Using the spin of an open shell in a 2-RDM bound: three C–H σ bonds and one unpaired electron of H₃C···H···SiH₃ with H1 1.09 Å from C and 2.75 Å from Si

The reacting complex H₃C···H···SiH₃, with H1 1.09 Å from C and 2.75 Å from Si, in a straight line. Bond lengths in Å: C–H4, C–H5 1.08. We keep 7 electrons in 7 localized ROHF/6-31G* orbitals of the doublet, and freeze the other 20. Filled in the mean field: 1 = σ(C–H5), 2 = σ(C–H4), 3 = σ(H1–C). Half filled: 4 = sp(Si). Empty: 5 = σ*(H1–C), 6 = σ*(C–H4), 7 = σ*(C–H5).

H = Σ h_pq E_pq + ½ Σ (pq|rs)(E_pq E_rs − δ_qr E_ps), where E_pq = a_p†a_q + b_p†b_q, and a and b annihilate up and down electrons. Our bounds are for this finite model, defined by these rounded integrals, with h_pq = h_qp, (pq|rs) = (qp|rs) = (rs|pq) and all others zero. Repulsion integrals under 15 were replaced by their mean field. All energies are in millihartree.
h11 = −3076, h22 = −3075, h33 = −3135, h44 = −1401, h55 = −2263, h66 = −2223, h77 = −2223, h12 = −142, h13 = −142, h14 = 3, h15 = 57, h16 = −56, h17 = −338, h23 = −142, h24 = 3, h25 = 57, h26 = −338, h27 = −56, h34 = 149, h35 = 272, h36 = −55, h37 = −55, h45 = −215, h46 = 2, h47 = 2, h56 = −40, h57 = −40, h67 = 36
(11|11) = 689, (11|22) = 405, (11|33) = 403, (11|44) = 154, (11|55) = 410, (11|66) = 414, (11|77) = 633, (22|22) = 689, (22|33) = 403, (22|44) = 154, (22|55) = 410, (22|66) = 633, (22|77) = 414, (33|33) = 683, (33|44) = 222, (33|55) = 631, (33|66) = 412, (33|77) = 412, (44|44) = 414, (44|55) = 230, (44|66) = 154, (44|77) = 154, (55|55) = 632, (55|66) = 419, (55|77) = 419, (66|66) = 632, (66|77) = 423, (77|77) = 632
(12|12) = 17, (13|13) = 16, (15|15) = 19, (16|16) = 20, (17|17) = 155, (23|23) = 16, (25|25) = 19, (26|26) = 155, (27|27) = 20, (35|35) = 154, (36|36) = 20, (37|37) = 20, (56|56) = 20, (57|57) = 20, (67|67) = 21
(11|12) = 20, (11|13) = 20, (11|26) = 93, (11|27) = 28, (11|34) = −31, (11|35) = −89, (11|37) = 27, (11|45) = 37, (11|56) = 24, (22|12) = 20, (22|16) = 28, (22|17) = 93, (22|23) = 20, (22|34) = −31, (22|35) = −89, (22|36) = 27, (22|45) = 37, (22|57) = 24, (33|13) = 20, (33|15) = −28, (33|17) = 92, (33|23) = 19, (33|25) = −28, (33|26) = 92, (33|34) = −44, (33|35) = 17, (33|45) = 42, (33|67) = −24, (44|34) = 21, (44|35) = 34, (44|45) = −26, (55|15) = −21, (55|17) = 97, (55|25) = −21, (55|26) = 97, (55|34) = −36, (55|35) = 26, (55|45) = 41, (55|67) = −19, (66|16) = 20, (66|17) = 98, (66|26) = −15, (66|34) = −33, (66|35) = −94, (66|36) = 19, (66|45) = 38, (66|57) = 18, (77|17) = −15, (77|26) = 98, (77|27) = 20, (77|34) = −33, (77|35) = −94, (77|37) = 19, (77|45) = 38, (77|56) = 18
(12|16) = 16, (12|27) = 16, (13|15) = −15, (13|37) = 16, (15|57) = 17, (16|67) = 17, (17|26) = 39, (17|35) = −37, (23|25) = −15, (23|36) = 16, (25|56) = 17, (26|35) = −37, (27|67) = 17, (34|35) = 17, (36|56) = −17, (37|57) = −17

How cheaply can we narrow the window on the energy E of the lowest doublet, and how much comes from its spin alone? The variational 2-RDM (two-electron reduced density matrix) lower bound, or bootstrap, is a semidefinite program. Its unknowns are the one- and two-body moments (expectation values), and it minimizes ⟨H⟩ under conditions that the true state meets. The moments that it finds, the minimizer, need not be those of any state. They can be taken real, and averaged over spin rotations. For an open shell, averaging over rotations makes the program smaller but the bound weaker. We start with the sum rules ⟨N⟩ = 7, ⟨E_pq N⟩ = 7⟨E_pq⟩ and ⟨S²⟩ = ¾, and with ⟨O†O⟩ ≥ 0 for every O that removes two electrons (the P condition), adds two (Q) or moves one (G). Our plan from the start is to take the state with Sz = S in place of the average over rotations. In the first step we compare that with some cheap conditions, and then we set a target for the gap. At each later step we try further conditions, going on to larger ones, up to a limit, if none gains much. We shortlist them by their results, and from that list keep the cheapest that meets the target, or else the cheapest that gains at least three quarters as much as the best.

For orbital 1, say, α1 = a1†a1, β1 = b1†b1, α1′ = 1 − α1, n1 = E11, m1 = 2 − n1, q1 = n1 − 1, S1 is its spin, and z1, s1 and d1 project on zero, single and double occupation. A configuration lists the number of electrons in each orbital. The upper bound comes from a truncated configuration-interaction (CI) trial state, here multireference CISD (up to two electrons moved from 2221000, 2021020 or 0221002), at −12154.723. Its main configurations, with their weights rounded down, are 2221000 97.3%, 2021020 0.77%, 0221002 0.76%, 2201200 0.72%, 1121011 0.09%, 2111110 0.07%. We build several such states with the help of full CI, which is affordable here, and pick one with a small error. Full CI also guides the search, by showing how much is left to gain. Numbers are computed in floating point unless they are called proved. Proved bounds are rounded outwards. Unproved energies and gains can be off by 1 in their last digit, as we round them so that they add up. Working uses the printed numbers, an expectation value given without working uses the unrounded moments, and a 0 may be a small number rounded.

Step 1. P, Q and G give −12157.522, which leaves a gap of 2.799. We show a few of the moments, rounded, in units of 10⁻⁴. We mostly pick ones that differ a lot from the trial state's, or that a test below depends on.
moment | meaning | trial state | minimizer
d5 | σ*(H1–C) doubly occupied | 77 | 88
S1·S4 | spin correlation of σ(C–H5) and sp(Si) | 0 | 36
S2·S4 | spin correlation of σ(C–H4) and sp(Si) | 0 | 36
S4·S5 | spin correlation of sp(Si) and σ*(H1–C) | 0 | −134
S4·S6 | spin correlation of sp(Si) and σ*(C–H4) | 0 | 30
E54 | an electron from sp(Si) to σ*(H1–C) | −5 | 28
E53² | a pair from σ(H1–C) to σ*(H1–C) | −1712 | −1776
Against the trial state, the minimizer changes the terms of H that move no electrons by +4.83. Among the others, it saves most on moving an electron from sp(Si) to σ*(H1–C) (−1.11), then a pair from σ(H1–C) to σ*(H1–C) (−1.00), then a pair from σ(C–H4) to σ*(C–H4) (−0.52).

In this step we search separately for inequalities that involve the total spin, and reserve up to two numbered tests for them, even if other kinds of test promise more. To find the other numbered tests, we scan thousands of simple inequalities and equations at the minimizer, and pick a few that it breaks, favouring short ones with a large estimated gain. For contrast, we sometimes add one that it meets.

(1) While σ*(H1–C) holds one electron, the other orbitals have spin 0 or 1, to make ½ in all. Then S5·S = ½(S² + S5² − (S − S5)²) is ¾ or −¼. So S5·S ≥ −¼ s5.
⟨S5·S⟩ = ⟨¾ s5 + S1·S5 + S2·S5 + S3·S5 + S4·S5 + S5·S6 + S5·S7⟩ = ¾(14) + 2 + 2 + (−9) + (−134) + (−3) + (−3) = −134.5
⟨¼ s5 + S5·S⟩ = ¼(14) + (−134.5) = −131, which is impossible. The trial state gives 6.8.

(2) An odd number of electrons in σ(C–H4), sp(Si) and σ*(C–H4) leaves a net spin. With Y = m2 + q4 − n6 and T = S2 − S4 − 2 S5 + S6, Y + 2Tz is odd, so its square is at least 1, and averaging over rotations gives 3Y² + 4T² ≥ 3.
⟨Y²⟩ = ⟨1 + m2 + n6 + 2 z2 − s4 + 2 d6 + 2 m2q4 − 2 m2n6 − 2 q4n6⟩ = 10000 + 200 + 192 + 2(90) − 9969 + 2(90) + 2(1) − 2(368) − 2(−7) = 63
⟨T²⟩ = ⟨¾ s2 + ¾ s4 + 3 s5 + ¾ s6 − 2 S2·S4 − 4 S2·S5 + 2 S2·S6 + 4 S4·S5 − 2 S4·S6 − 4 S5·S6⟩ = ¾(20) + ¾(9969) + 3(14) + ¾(11) − 2(36) − 4(2) + 2(−9) + 4(−134) − 2(30) − 4(−3) = 6860
⟨3Y² + 4T² − 3⟩ = 3(63) + 4(6860) − 30000 = −2371, which is impossible. The trial state gives 285.

(3) The spin of σ*(H1–C) can't pair fully with sp(Si) and σ*(C–H4) at once. They have spin j ≤ 1, and its product with a spin ½ is at least −(j + 1)/2. So S5·(S4 + S6) ≥ −s5.
⟨s5 + S4·S5 + S5·S6⟩ = 14 + (−134) + (−3) = −123, which is impossible. The trial state gives 19.4.

Erdahl's T1 condition is ⟨O†O + OO†⟩ ≥ 0 for any sum O of products of three annihilators. The three-body terms cancel. T2 is like T1, but for products of a creator followed by two annihilators. T2′ extends T2 by letting each of its two squares add its own single annihilators, on any of the same orbitals, to O. Braces limit O to some orbitals. Three sets in braces give the orbitals for each of O's three factors. Doublet or quartet limits O to that spin. We can ask that a few orbitals have a positive reduced density matrix, with only the electron numbers and spins that the other orbitals can complete. Its higher moments are new unknowns, shared with any other condition on those orbitals.
A condition's cost is its number of Lagrange multipliers: one for an equation or inequality, and r(r + 1)/2 for each spin block with r rows, which makes 3724 for P, Q and G. Its least eigenvalue is that of its matrix at the current minimizer, in the moments' units, with a row for each distinct product of operators. Its gain is the rise in the bound when we add it and solve again. A density matrix has a row for each allowed state. Higher moments are chosen to make the least eigenvalue as large as possible, even where kept conditions share them.
Instead of averaging over rotations, we can take the member |ψ⟩ of the multiplet with Sz = S. Its up and down moments are then separate unknowns, the sum rules say that N↑ − 4, N↓ − 3 and S₊ = Σ a_p†b_p annihilate it, and each block has one change in Sz instead of one spin.
To search for good orbitals for a type of condition, we estimate the gains of many choices, solve with up to three of the most promising, and list the best. Other candidates may just take the orbitals of a numbered test. In all we solve with 15 conditions, and list 10.
condition | cost | least eigenvalue | gain
(3) alone | 1 | – | 0.231
(1) alone | 1 | – | 0.273
(2) alone | 1 | – | 0.238
T2 on {4,5}†{5}{1,3,4} | 99 | −83 | 0.347
density matrix of {4,5,6} | 105 | −5.2 | 0.330
T1 on {1,3,4,5} | 220 | −48 | 0.698
T2′ on {4,5}†{5}{1,3,4} | 231 | −83 | 0.347
density matrix of {2,4,5,6} | 943 | −1.3 | 0.636
quartet T2 on {1,2,3,4,5} | 1275 | −84 | 0.628
P, Q and G for Sz = S | 10675 | – | 0.792
Taking Sz = S gains most in this table, but we put a low cap on the others' cost. Adding all of T1 instead would gain 2.336 at a cost of 6958. As planned, we take Sz = S from now on, and the gap falls to 2.007. We set a target of 0.3.

Step 2.
moment | meaning | trial state | minimizer
m1m2 | holes in σ(C–H5) times holes in σ(C–H4) | 14 | 68
m2n6 | holes in σ(C–H4) times electrons in σ*(C–H4) | 335 | 363
α4 − β4 | spin density of sp(Si) | 9997 | 9993
E21² | a pair from σ(C–H5) to σ(C–H4) | 28 | 78
E61² | a pair from σ(C–H5) to σ*(C–H4) | −151 | −396

(4) This tests the amplitude for moving a pair from σ(C–H5) to σ(C–H4) with the T2 operators u = a2†a1a7, v = b1†a1b6 and w = b1†b2a7, writing (u,v) for ⟨u†v + vu†⟩.
(u,u) = ⟨α1α2′α7 + α1′α2α7′⟩ = ⟨α1′ − α1′α2′ − α1′α7 + α2′α7⟩ = 95 − 18 − 94 + 19 = 2
(v,v) = ⟨α1β1′β6 + α1′β1β6′⟩ = ⟨α1′ − α1′β1′ − α1′β6 + β1′β6⟩ = 95 − 88 − 17 + 16 = 6
(w,w) = ⟨β1′β2α7 + β1β2′α7′⟩ = ⟨β2′ − β1′β2′ + β1′α7 − β2′α7⟩ = 96 − 16 + 88 − 18 = 150
(u,v) = ⟨a7†b1†b6a2⟩ = −2
(u,w) = ⟨a2†b2†b1a1⟩ = 39
(v,w) = ⟨−a7†b2†b6a1⟩ = −34
For O = 5u − 3v − 2w, (O,O) = 25(2) + 9(6) + 4(150) − 30(−2) − 20(39) + 12(−34) = −424, which is impossible. The trial state gives 236. Mixing in 424/660 ≈ 64% of the trial state would repair it, so alone it can close at most that much of the gap.

(5) This tests the amplitude for moving a pair from σ*(C–H4) to σ*(C–H5) with the T1 operators u = a2a6b6, v = a2a5b5 and w = a2a7b7.
(u,u) = ⟨α2α6β6 + α2′α6′β6′⟩ = ⟨α2′ − α2′α6 − α2′β6 + α6β6⟩ = 95 − 94 − 88 + 89 = 2
(v,v) = ⟨α2α5β5 + α2′α5′β5′⟩ = ⟨α2′ − α2′α5 − α2′β5 + α5β5⟩ = 95 − 17 − 16 + 85 = 147
(w,w) = ⟨α2α7β7 + α2′α7′β7′⟩ = ⟨α2′ − α2′α7 − α2′β7 + α7β7⟩ = 95 − 19 − 17 + 89 = 148
(u,v) = ⟨a6†b6†b5a5⟩ = 39
(u,w) = ⟨a7†b7†b6a6⟩ = 40
(v,w) = ⟨a7†b7†b5a5⟩ = 39
For O = 6u − v − w, (O,O) = 36(2) + 147 + 148 − 12(39) − 12(40) + 2(39) = −503, which is impossible. The trial state gives 142. So alone it can close at most 503/645 ≈ 78% of the gap.

Spin-resolved P, Q and G count only the part of O|ψ⟩ whose spin equals its Sz = M ≥ 0. With O′ = [S₊, O] and O″ = [S₊, O′], its squared norm is ⟨O†O⟩ − ⟨O′†O′⟩/(2M + 2) + ⟨O″†O″⟩/(2(2M + 2)(2M + 3)). The quadrupole sum rules say that all two-body operators of spin 2 have zero expectation in a doublet.
We solve with 14 conditions, and list 11.
condition | cost | least eigenvalue | gain
(5) alone | 1 | – | 0.244
(4) alone | 1 | – | 0.030
(4) with any coefficients | 6 | −11 | 0.043
T1 on {2}{5,6,7}{5,6,7} | 168 | −13 | 0.368
T2′ on {1,2} | 216 | 3.5 | 0.000
quadrupole sum rules | 231 | – | 0.022
density matrix of {1,2,7} | 232 | – | 0.309
T1 on {1,2,3,7} | 620 | −14 | 0.519
spin-resolved P | 1456 | −0.44 | 0.002
spin-resolved Q | 1456 | −0.25 | 0.002
spin-resolved G | 6076 | −1.4 | 0.010
We keep T1 on {1,2,3,7}, and the gap falls to 1.488.

Step 3.
moment | meaning | trial state | minimizer
m2n6 | holes in σ(C–H4) times electrons in σ*(C–H4) | 335 | 358
n5n6 | electrons in σ*(H1–C) times electrons in σ*(C–H4) | 11 | 82
α4 − β4 | spin density of sp(Si) | 9997 | 9992
α7 − β7 | spin density of σ*(C–H5) | 0 | 2
E63² | a pair from σ(H1–C) to σ*(C–H4) | −154 | −434

(6) This tests the amplitude for moving a pair from σ(C–H4) to σ(H1–C) with the T1 operators u = a2b2a6, v = a3b3a6 and w = a1b1a6.
(u,u) = ⟨α2β2α6 + α2′β2′α6′⟩ = ⟨α6 + α2′β2′ − α2′α6 − β2′α6⟩ = 95 + 86 − 93 − 86 = 2
(v,v) = ⟨α3β3α6 + α3′β3′α6′⟩ = ⟨α6 + α3′β3′ − α3′α6 − β3′α6⟩ = 95 + 85 − 18 − 20 = 142
(w,w) = ⟨α1β1α6 + α1′β1′α6′⟩ = ⟨α6 + α1′β1′ − α1′α6 − β1′α6⟩ = 95 + 84 − 20 − 21 = 138
(u,v) = ⟨a3†b3†b2a2⟩ = 39
(u,w) = ⟨a2†b2†b1a1⟩ = 24
(v,w) = ⟨a3†b3†b1a1⟩ = 23
For O = 10u − 2v − w, (O,O) = 100(2) + 4(142) + 138 − 40(39) − 20(24) + 4(23) = −1042, which is impossible. The trial state gives 277.

(7) This tests the amplitude for moving a pair from σ*(H1–C) to σ*(C–H4) with the T2 operators u = a6†b3b5 and v = a5†b3b6.
(u,u) = ⟨β3β5α6′ + β3′β5′α6⟩ = ⟨β5 − β3′β5 + β3′α6 − β5α6⟩ = 89 − 88 + 20 − 20 = 1
(v,v) = ⟨β3α5′β6 + β3′α5β6′⟩ = ⟨β6 + β3′α5 − β3′β6 − α5β6⟩ = 94 + 85 − 18 − 22 = 139
(u,v) = ⟨−a6†b6†b5a5⟩ = −40
For O = 4u + v, (O,O) = 16(1) + 139 + 8(−40) = −165, which is impossible. The trial state gives 93. So alone it can close at most 165/258 ≈ 64% of the gap.

We solve with 13 conditions, and list 10.
condition | cost | least eigenvalue | gain
(7) alone | 1 | – | 0.044
(7) for every choice of orbitals | 210 | – | 0.145
quadrupole sum rules | 231 | – | 0.024
density matrix of {3,5,6} | 232 | – | 0.285
T1 on {1,2,3,6} | 620 | −12 | 0.371
spin-resolved Q | 1456 | −0.61 | 0.002
spin-resolved P | 1456 | −0.65 | 0.002
T2 on {1,5,6}†{2,3}{5,6} | 1488 | −18 | 0.241
T2′ on {3,5,6} | 1896 | −14 | 0.228
spin-resolved G | 6076 | −1.8 | 0.016
We keep the density matrix of {3,5,6}, and the gap falls to 1.203.

Step 4. The unit is now 10⁻⁵.
moment | meaning | trial state | minimizer
m2n6 | holes in σ(C–H4) times electrons in σ*(C–H4) | 3347 | 3509
n6n7 | electrons in σ*(C–H4) times electrons in σ*(C–H5) | 127 | 747
α4 − β4 | spin density of sp(Si) | 99968 | 99904
α7 − β7 | spin density of σ*(C–H5) | 1 | 22
E61E72 | electrons from σ(C–H5) to σ*(C–H4) and from σ(C–H4) to σ*(C–H5) | 3048 | 3724
Against the trial state, the minimizer changes the terms of H that move no electrons by +2.38. Among the others, it saves most on moving two electrons from σ(C–H5) and σ(C–H4) to σ*(C–H4) and σ*(C–H5) (−0.33), then a pair from σ(H1–C) to σ*(H1–C) (−0.31), then a pair from σ(C–H4) to σ*(C–H4) (−0.30).

(8) This tests the amplitude for moving a pair from σ(C–H4) to σ(H1–C) with the T1 operators u = a2b2b6, v = a1b1b6 and w = a3b3b6.
(u,u) = ⟨α2β2β6 + α2′β2′β6′⟩ = ⟨β6 + α2′β2′ − α2′β6 − β2′β6⟩ = 930 + 831 − 835 − 918 = 8
(v,v) = ⟨α1β1β6 + α1′β1′β6′⟩ = ⟨β6 + α1′β1′ − α1′β6 − β1′β6⟩ = 930 + 850 − 181 − 167 = 1432
(w,w) = ⟨α3β3β6 + α3′β3′β6′⟩ = ⟨β6 + α3′β3′ − α3′β6 − β3′β6⟩ = 930 + 824 − 142 − 148 = 1464
(u,v) = ⟨a2†b2†b1a1⟩ = 218
(u,w) = ⟨a3†b3†b2a2⟩ = 240
(v,w) = ⟨a3†b3†b1a1⟩ = 228
For O = 9u − v − w, (O,O) = 81(8) + 1432 + 1464 − 18(218) − 18(240) + 2(228) = −4244, which is impossible. The trial state gives 450.

We solve with 18 conditions, and list 12.
condition | cost | least eigenvalue | gain
(8) with any coefficients | 6 | −53 | 0.069
T2 on {2,6} | 116 | −4.5 | 0.003
T1 on {6}{1,2,3}{1,2,3} | 168 | −59 | 0.135
quadrupole sum rules | 231 | – | 0.028
T1 on {1,2,3,6} | 620 | −62 | 0.186
T2 on {2,5,6} | 1422 | −51 | 0.036
spin-resolved Q | 1456 | −10 | 0.004
spin-resolved P | 1456 | −11 | 0.002
T2′ on {2,5,6} | 1896 | −52 | 0.054
T1 on {1,2,3,5,6} | 2660 | −145 | 0.434
T2 on {1,2,6,7}†{2,6}{1,2,7} | 4580 | −157 | 0.083
spin-resolved G | 6076 | −34 | 0.025
We keep T1 on {1,2,3,5,6}, and the gap falls to 0.769.

Step 5.
moment | meaning | trial state | minimizer
m1m3 | holes in σ(C–H5) times holes in σ(H1–C) | 128 | 674
n5n7 | electrons in σ*(H1–C) times electrons in σ*(C–H5) | 113 | 641
α4 − β4 | spin density of sp(Si) | 99968 | 99913
α5 − β5 | spin density of σ*(H1–C) | 26 | 44
E61E72 | electrons from σ(C–H5) to σ*(C–H4) and from σ(C–H4) to σ*(C–H5) | 3048 | 3709

(9) W = 3 S2·S6 − 5 S1·S6 vanishes unless σ*(C–H4) has an unpaired electron. If only orbital 2 has one too, W ≥ −9/4, and if only 1 has, W ≥ −5/4. If both have, W is −½ in the quartet and −3 or 4 in the doublets. So W ≥ −3 s6.
⟨3 s6 + 3 S2·S6 − 5 S1·S6⟩ = 3(198) + 3(−132) − 5(24) = 78, so it holds. The trial state gives 140.

(10) In a doublet, the spins of σ(C–H4) and sp(Si) are correlated equally along every axis, since 3 S2z S4z − S2·S4 has spin 2, which can't couple ½ to ½.
⟨3 S2z S4z − S2·S4⟩ = ⟨−½ α2′α4 + ½ β2′α4 + ½ α2′β4 + a2†b4†b2a4 − ½ β2′β4⟩ = −½(919) + ½(925) + ½(20) + (−11) − ½(35) = −15.5, which is impossible.

We solve with 14 conditions, and list 11.
condition | cost | least eigenvalue | gain
(9) alone | 1 | – | 0.000
T2′ on {1,2} | 216 | 62 | 0.000
quadrupole sum rules | 231 | – | 0.019
density matrix of {1,5,7} | 232 | – | 0.018
T2 on {3,4,5} | 1422 | −10 | 0.007
spin-resolved Q | 1456 | −3.5 | 0.001
spin-resolved P | 1456 | −8.0 | 0.002
spin-resolved G | 6076 | −22 | 0.019
T1 on {1,2,3,5,6,7} | 8610 | −168 | 0.339
T2′ on {1,3,5,7} | 9912 | −192 | 0.062
T2 on {1,2,3,5,6,7}†{6,7}{1,2,7} | 10242 | −139 | 0.088
We keep T1 on {1,2,3,5,6,7}, and the gap falls to 0.430.

Step 6.
moment | meaning | trial state | minimizer
m1m3 | holes in σ(C–H5) times holes in σ(H1–C) | 128 | 264
m2m3 | holes in σ(C–H4) times holes in σ(H1–C) | 129 | 264
α4 − β4 | spin density of sp(Si) | 99968 | 99922
α5 − β5 | spin density of σ*(H1–C) | 26 | 39
E71E62 | electrons from σ(C–H5) to σ*(C–H5) and from σ(C–H4) to σ*(C–H4) | −6029 | −6374

(11) In a doublet, the spins of σ(C–H5) and σ*(C–H5) are correlated equally along every axis, since S1·S7 − 3 S1z S7z has spin 2, which can't couple ½ to ½.
⟨S1·S7 − 3 S1z S7z⟩ = ⟨½ α1′α7 − ½ β1′α7 − ½ α1′β7 − a1†b7†b1a7 + ½ β1′β7⟩ = ½(890.6) − ½(805.4) − ½(798.4) − 90.5 + ½(891.7) = −1.25, which is impossible.

We solve with 13 conditions, and list 12.
condition | cost | least eigenvalue | gain
quadrupole sum rules | 231 | – | 0.012
density matrix of {3,4,5} | 232 | – | 0.012
spin-resolved Q | 1456 | −1.2 | 0.001
spin-resolved P | 1456 | −5.5 | 0.002
spin-resolved G | 6076 | −7.6 | 0.009
T2 on {1,3,4,5} | 8432 | −13 | 0.016
T1 on {1,2,3,4,5,7} | 8610 | −25 | 0.050
T2 on {1,2,3,5,6,7}†{6,7}{1,2,7} | 10242 | 0.02 | 0.000
all of T1 | 23016 | −28 | 0.102
T2′ on {3,4,5,6}†{3,5,6}{1,2,3,4,5,6} | 30744 | −19 | 0.031
T2 on {1,2,3,4,5} | 33350 | −18 | 0.040
T2′ on {1,2,3,5,6,7}†{1,2,3}{3,4,5,6,7} | 81396 | −43 | 0.109
The last addition has cut the gain of T2 on {1,2,3,5,6,7}†{6,7}{1,2,7} from 0.088 to 0.000. We keep all of T1, and the gap falls to 0.328.

We stop here, at our limit of six steps.

The bound falls short of the target. All three spin-resolved conditions and the quadrupole sum rules, in place of our additions, would leave 1.977. Leaving out each addition in turn would lose 0.000, 0.000, 0.000, 0.000 and 0.102. For comparison, P, Q and G for Sz = S would leave 0.094 with all of T2′ at a cost of 276276.

For the conditions that we kept, the Lagrange multipliers write H as a constant plus terms with nonnegative expectation values (a sum-of-squares certificate, too long to print). Rounding them and the trial state, checking in exact arithmetic and rounding the result outwards proves −12155.052 ≤ E ≤ −12154.723.
Evaluating the certificate in the trial state shows where the remaining gap is, rounded so as to add up: 0.004 in P, 0.011 in Q, 0.249 in G and 0.064 in all of T1. The other conditions have under 0.001 each. Full CI gives −12154.796, so 0.073 of the gap is the trial state's own error.